Weighted clusters for the spin-1 Heisenberg model on a modulated square lattice, J = (0.3, 0.6, 1, 0.5)

Spins 1 sit on an infinite square lattice with a periodic pattern of couplings. Its 2D cell has eight sites (A1, A2, B1 to B4, C1, C2), and B4(1,0) is B4 shifted by (1,0) cells. Each cell's 16 bonds form four symmetry classes:
class 1, J₁ = 0.3: A1–B2, A1–B3, A2–B1, A2–B4 (making three-site paths)
class 2, J₂ = 0.6: A1–B1, A1–B4(1,0), A2–B2(−1,0), A2–B3 (making three-site paths)
class 3, J₃ = 1: B1–C2(0,1), B2–C1(1,−1), B3–C1(0,−1), B4–C2(−1,1) (making three-site paths)
class 4, J₄ = 0.5: B1–C1, B2–C2, B3–C2, B4–C1 (making three-site paths)
H = Σ J Sᵢ·Sⱼ counts each bond once, with ħ = 1. Bound the ground-state energy per site, e.

Bounds are rounded outwards (lower ones down, upper ones up). Gaps and percentages come from the printed numbers.

Let c₁, c₂, c₃, c₄ be the means of ⟨S·S⟩ over each class. Then e = 0.15 c₁ + 0.3 c₂ + 0.5 c₃ + 0.25 c₄. Adding angular momenta shows c₁ + c₂ + c₃ ≥ −4 on a three-arm star (B1, A1, A2, C2(0,1)), c₂ + c₃ + c₄ ≥ −4 on a three-arm star (B1, A1, C1, C2(0,1)) and 2c₃ + c₄ ≥ −4 on a three-arm star (C1, B1, B3(0,1), B2(−1,1)). Multiplying by 0.15, 0.15 and 0.1 and summing gives e ≥ −1.6000.

Any state bounds e from above. These repeat a unit along the given cell vectors, perhaps with commuting or disjoint gates on top, so that interval arithmetic can evaluate them on the infinite lattice.
optimized unit | repeated by | e ≤
eight unentangled spins | (1,0) (0,1) | −1.2 + 10⁻⁶
eight spins with 16 commuting gates exp(−iθSᶻSᶻ), one a bond, in local axes | (1,0) (0,1) | −1.3836
one 8-site cluster | (1,0) (0,1) | −1.3943
one 8-site cluster joined by two 3-site and one 2-site gate | (1,0) (0,1) | −1.4170

For Anderson's cluster bound, spread one cell's total couplings, 1.2 for c₁, 2.4 for c₂, 4 for c₃ and 2 for c₄, over the matching terms in a cluster, to make an operator W. Averaged over its symmetry copies, ⟨W⟩ = 8e in the ground state, so e ≥ λ/8 for its lowest eigenvalue λ. The weights can be tuned, and other terms added with weights that cancel over equivalent places, since neither changes that average. These are five of 38 clusters tried with tuned weights, each the best trade-off of bound and simplicity in its size range, except IV, picked as a weaker contrast:
I, B1 with its four neighbours and one further site: B1, A1, A2, C1, C2(0,1), B4(1,0)
II, B1 with its four neighbours and two further sites: B1, A1, A2, C1, C2(0,1), B3(0,1), B4(1,0)
III, a class-3 bond with five of its six neighbours and one further site: B1, C2(0,1), A1, B4(1,0), B3(0,1), C1, A2, C1(1,0)
IV, a square with four of its eight neighbours: B1, C1, B3(0,1), C2(0,1), A1, A2(0,1), A2, A1(0,1)
V, C1 with its four neighbours and five further sites: C1, B1, B4, A2, B3(0,1), B2(−1,1), C2(0,1), C2(−1,1), A1, A1(−1,0)

The table has certified lower bounds on e, with the number of free weights in brackets. The gap is from a row's best bound to the best trial state's energy, relative to that energy's magnitude, 1.4170.
cluster | sites | bonds by class | equal weights | tuned weights | added pair terms | added four-site terms | gap | seconds
I | 6 | 1+2+2+1 | −1.5762 | −1.5337 (2) | −1.5337 (4) | −1.5337 (5) | 8.2% | 0.2
II | 7 | 1+2+3+2 | −1.5881 | −1.5279 (4) | −1.5279 (8) | −1.5279 (9) | 7.8% | 0.4
III | 8 | 1+2+3+3 | −1.5696 | −1.5166 (5) | −1.5099 (16) | −1.5097 (36) | 6.5% | 4
IV | 8 | 2+2+2+2 | −1.5273 | none free | none free | none free | 7.8% | 0.2
V | 10 | 2+2+4+4 | −1.5469 | −1.5096 (2) | −1.5096 (4) | not run | 6.5% | 28
On V, tuned weights close 29% of the gap from −1.5469 and added pair terms none.

Number the sites of III from 1 to 8. Each row's terms share its weight evenly.
for | terms | equal weight | mean in a ground state of that W | tuned weight
c₁ | 1–7 | 1.2 | −1.327 | 1.2
c₂ | 1–3 | 1.2 | −1.251 | 1.8
c₂ | 3–4 | 1.2 | −1.393 | 0.6
c₃ | 1–2 | 4/3 | −1.251 | 2.6
c₃ | 2–4 | 4/3 | −1.339 | 1.3
c₃ | 5–6 | 4/3 | −1.739 | 0.1
c₄ | 1–6 | 2/3 | −0.897 | 1.2
c₄ | 2–5 | 2/3 | −1.006 | 0.4
c₄ | 4–8 | 2/3 | −1.126 | 0.4
Equal weights let c₃ be −1.739 on 5–6 but −1.251 on the equivalent 1–2. Tuning gives these two terms the weights 0.10 and 2.6, and both means become −1.361 in a mixture of the tuned W's lowest states. For total Sᶻ = 0, 1, 2, 3, 4, W's lowest levels are −12.1333, −12.1333, −12.1333, −11.7853, −11.2564, and no other sector goes below the least of them. With these rounded weights, interval Cholesky factorization proves W ≥ −12.1334, so e ≥ −1.5167. The table's −1.5166 comes from a separate certificate, with the weights tuned to seven decimals.

That optimum still tells apart operators that the lattice makes equivalent. Added terms equalize the set below, the best of up to four tried, using one of the eleven further free weights.
added terms | mean beforehand | weight
S·S on 2–6 | 0.921 | 1.1
S·S on 2–8 | 0.837 | −1.1
The nine earlier weights are now 1.2, 2.1, 0.3, 3, 0.8, 0.2, 1.6, 0.5, −0.1. With this rounding, W ≥ −12.0834, so e ≥ −1.5105, a gain of 0.0062. The table's −1.5099 comes from a separate certificate, with all 16 free weights tuned to seven decimals.

The best lower bound is the table's entry for V with tuned weights, whose certificate isn't printed. So −1.5096 ≤ e ≤ −1.4170, which is 0.2170 to 0.3096 below the unentangled state's −1.2. Quantum Monte Carlo on 800 sites at temperature 1/20 gives an uncertified −1.4327 ± 0.0004, 83% of the way from the lower bound to the upper.
uncertified mean | optimum of cluster V | best trial state | difference × coefficient in e
c₁ | −1.0583 | −0.8678 | 0.0286
c₂ | −1.3907 | −1.2643 | 0.0379
c₃ | −1.3585 | −1.3235 | 0.0175
c₄ | −1.0173 | −0.9835 | 0.0085
The last column adds up to 0.0925, which differs from cluster V's gap of 0.0926 owing to rounding.

Retuning cluster III, without added terms, at other values of J₁ gives these bounds, beside its uncertified means:
J₁ | e ≥ | c₁ | c₂ | c₃ | c₄
−0.3 | −1.5138 | 0.92 | −1.35 | −1.35 | −1.19
−0.1 | −1.4236 | 0.87 | −1.36 | −1.37 | −1.16
0.1 | −1.4153 | −0.86 | −1.35 | −1.37 | −1.13
0.5 | −1.6347 | −1.23 | −1.25 | −1.35 | −1.11
0.7 | −1.7619 | −1.31 | −1.20 | −1.34 | −1.10
1.1 | −2.0346 | −1.41 | −1.14 | −1.30 | −1.06
Used as a trial state at another J₁, the original ground state has energy e + (0.5 c₁)(J₁ − 0.3), which can't be below that row's bound. Since e ≤ −1.4170, J₁ = 1.1 gives c₁ ≥ (−2.0346 + 1.4170)/0.4 ≥ −1.544 and J₁ = 0.1 gives c₁ ≤ (−1.4153 + 1.4170)/(−0.1) ≤ −0.017.